An entropy bound for a polygonal well

(a) A particle in the plane has H = −∇² + N² (ħ²/2m = 1), where N = max[4x − y, 3y − 3x, x − 3y]. Enclose its lowest energy E₀.
(b) As in (a), with N = max[6x − y, 3y − 3x, x − 3y].

Bounds are rounded outwards (lower ones down, upper ones up). Percentage gaps come from the rounded numbers as printed.

(a) Cut the polygon N ≤ 1 into triangles from the origin. The polygon's sides are
  4x − y = 1 from (2/11, −3/11) to (4/9, 7/9): area 13/99, |∇N|² = 17
  3y − 3x = 1 from (4/9, 7/9) to (−1, −2/3): area 13/54, |∇N|² = 18
  x − 3y = 1 from (−1, −2/3) to (2/11, −3/11): area 13/66, |∇N|² = 10
So its area is A = 13/99 + 13/54 + 13/66 = 169/297, and |∇N|² has the mean μ = (221/99 + 13/3 + 65/33)/(169/297) = 15.

The logarithmic Sobolev inequality and Gibbs's principle give βE₀ ≥ 2 + ln(πβ/Z) for every β > 0, where Z = ∫exp(−βN²) = A/β. The best β makes the right side 2. The logarithmic Sobolev bound is E₀ ≥ 2√(π/A) = 2√(297π/169) = 6√33·√π/13 > 4.69.

The state exp(−aN²/2) has the energy μa + 1/a. The best width of the trial state gives E₀ ≤ 2√μ = 2√15 < 7.75.

So 4.69 ≤ E₀ ≤ 7.75, a gap of 39% of the upper bound. A grid gives about 5.66 (uncertified).

(b) The polygon's sides are
  6x − y = 1 from (2/17, −5/17) to (4/15, 3/5): area 19/255, |∇N|² = 37
  3y − 3x = 1 from (4/15, 3/5) to (−1, −2/3): area 19/90, |∇N|² = 18
  x − 3y = 1 from (−1, −2/3) to (2/17, −5/17): area 19/102, |∇N|² = 10
So its area is A = 19/255 + 19/90 + 19/102 = 361/765, and |∇N|² has the mean μ = (703/255 + 19/5 + 95/51)/(361/765) = 339/19.

The logarithmic Sobolev bound is E₀ ≥ 2√(π/A) = 2√(765π/361) = 6√85·√π/19 > 5.16.

The best width of the trial state gives E₀ ≤ 2√μ = 2√(339/19) = 2√6441/19 < 8.45.

So 5.16 ≤ E₀ ≤ 8.45, a gap of 39% of the upper bound. A grid gives about 6.17 (uncertified).